Freezing one spin at a time: a lower bound for a 12-site piece of the triangular lattice in the Hubbard model

The sites, with one orbital each, lie on a triangular grid:

 1   2   3   4   5   6   7
   8       9  10  11
                12

The 18 nearest-neighbour bonds are 1–2–…–7, 9–10–11–12, 1–8, 2–8, 3–9, 4–9, 4–10, 5–10, 5–11, 6–11 and 10–12. The Hamiltonian is H = −t Σ hᵢⱼ + U Σ nᵢ↑nᵢ↓, where hᵢⱼ = Σσ (c†ᵢσ cⱼσ + h.c.) hops along a bond. Here t = 1 and U = 1, so energies are in units of t.

We bound E₀, the lowest energy of this finite lattice model with 10 electrons, from below using only 12×12 matrices.

Bounds are rounded outwards (lower ones down, upper ones up), unless marked “about”. Gaps and percentages come from the printed numbers.

The one-electron levels are −3.600, −2.300, −1.759, −0.975, −0.176, 0.188, 0.816, 1, 1.237, 1.616, 1.883 and 2.070, so 10 free electrons close a shell below a gap of 0.364. Minimizing the one-body part and the interaction separately gives about −17.62. From above, the best determinant found gives −15.467 and a Lanczos vector of spin 0 over 627,264 determinants gives E₀ ≤ −15.639, a correlation energy of 0.172.

Every multiplet has a state with five electrons of each spin. Write H = H↑ + H↓, where H↑ has the up spins' one-body terms and half of the interaction. The down electrons don't move in H↑ (a Falicov–Kimball model), so its minimum is found by freezing them on five sites, raising those by 0.5, and filling the lowest five levels. H↓ has the same minimum. There are 792 patterns, in 582 symmetry classes, and all were bounded in interval arithmetic in 0.02 s. These are the lowest eight and the highest two. A bond is cut if just one of its ends holds a frozen electron.

frozen on | equivalent patterns | bonds cut | moving electrons there | energy ≥
{1, 8, 9, 10, 11} | 1 | 10 | 1.47 | −8.0157
{1, 3, 8, 10, 11} | 1 | 12 | 1.46 | −8.0030
{1, 2, 9, 10, 11} | 2 | 11 | 1.50 | −8.0018
{1, 4, 8, 9, 11} | 1 | 11 | 1.49 | −8.0016
{1, 4, 9, 10, 11} | 2 | 10 | 1.49 | −7.9994
{1, 4, 8, 10, 11} | 1 | 11 | 1.49 | −7.9986
{1, 4, 8, 9, 10} | 1 | 8 | 1.52 | −7.9949
{1, 3, 8, 9, 10} | 1 | 9 | 1.50 | −7.9919
{3, 4, 5, 7, 12} | 1 | 10 | 2.06 | −7.6767
{3, 5, 6, 7, 12} | 1 | 9 | 2.17 | −7.6290

With {1, 8, 9, 10, 11} frozen, the filled levels are −3.373, −2.108, −1.510, −0.891 and −0.133, and the next is 0.389. Before rounding, the filled levels add up to the table's first energy, so E₀ ≥ 2×(−8.0157) = −16.0314. That closes 80% of the distance from −17.62 to the upper bound and leaves 228% of the correlation energy.

Nothing yet makes the frozen and the moving electrons share one density, as the two spins do at Sᶻ = 0 in any multiplet. Adding Σ wᵢ(nᵢ↑ − nᵢ↓) to H↑ and subtracting it from H↓ leaves H unchanged, and keeps the halves mirror images. A moving electron now pays wᵢ and a frozen one −wᵢ. The table gives mean densities per spin and site for the pattern above, each rounded on its own, and tuned values of w, with w₁ = 0.

equivalent sites | frozen | moving | trial state | w
1, 8 | 1 | 0.29 | 0.35 | 0
2 | 0 | 0.43 | 0.38 | 0.02
3 | 0 | 0.44 | 0.43 | 0.02
4 | 0 | 0.41 | 0.41 | 0.02
5 | 0 | 0.55 | 0.51 | 0.08
6 | 0 | 0.49 | 0.48 | 0.06
7 | 0 | 0.56 | 0.47 | 0.04
9 | 1 | 0.28 | 0.34 | −0.04
10 | 1 | 0.31 | 0.36 | 0.01
11 | 1 | 0.30 | 0.37 | 0.01
12 | 0 | 0.65 | 0.54 | 0.1

lowest patterns now | bonds cut | filled levels' sum ≥ | Σw over the pattern | energy ≥
{1, 3, 6, 8, 12} | 10 | −7.6951 | 0.18 | −7.8751
{1, 3, 6, 8, 10} | 13 | −7.7839 | 0.09 | −7.8739
{1, 2, 3, 6, 12} | 9 | −7.6739 | 0.2 | −7.8739
{1, 2, 3, 6, 10} | 12 | −7.7630 | 0.11 | −7.8730
{1, 5, 7, 10, 12} | 10 | −7.6421 | 0.23 | −7.8721
{1, 5, 7, 9, 12} | 12 | −7.6915 | 0.18 | −7.8715

So E₀ ≥ 2×(−7.8751) = −15.7502, and the gap shrinks by 72%, to 65% of the correlation energy. For other U and electron numbers N the same steps give:

U | N | a lowest pattern at w = 0 | bonds cut | E₀ ≥ | with tuned w | E₀ ≤ (determinant)
−4 | 10 | {2, 5, 7, 9, 12} | 13 | −30.105 | −29.743 | −27.479
0.5 | 10 | {1, 8, 9, 10, 11} | 10 | −16.797 | −16.616 | −16.540
2 | 10 | {1, 8, 9, 10, 11} | 10 | −14.669 | −14.350 | −13.412
4 | 10 | {1, 5, 7, 9, 11} | 12 | −12.697 | −12.367 | −10.024
8 | 10 | {1, 5, 7, 9, 11} | 12 | −10.555 | −10.181 | −6.947
16 | 10 | {1, 5, 7, 9, 12} | 12 | −8.918 | −8.489 | −5.107
1 | 4 | {7, 12} | 3 | −11.722 | −11.486 | −11.412
1 | 6 | {6, 7, 12} | 4 | −14.984 | −14.587 | −14.485
1 | 8 | {1, 5, 7, 9} | 10 | −16.235 | −16.076 | −15.906
1 | 12 | {1, 2, 4, 8, 9, 11} | 10 | −14.845 | −14.420 | −14.149
1 | 14 | {1, 2, 5, 6, 8, 10, 11} | 7 | −12.341 | −11.849 | −11.448
1 | 16 | {2, 3, 4, 5, 6, 10, 11, 12} | 6 | −9.181 | −8.432 | −8.167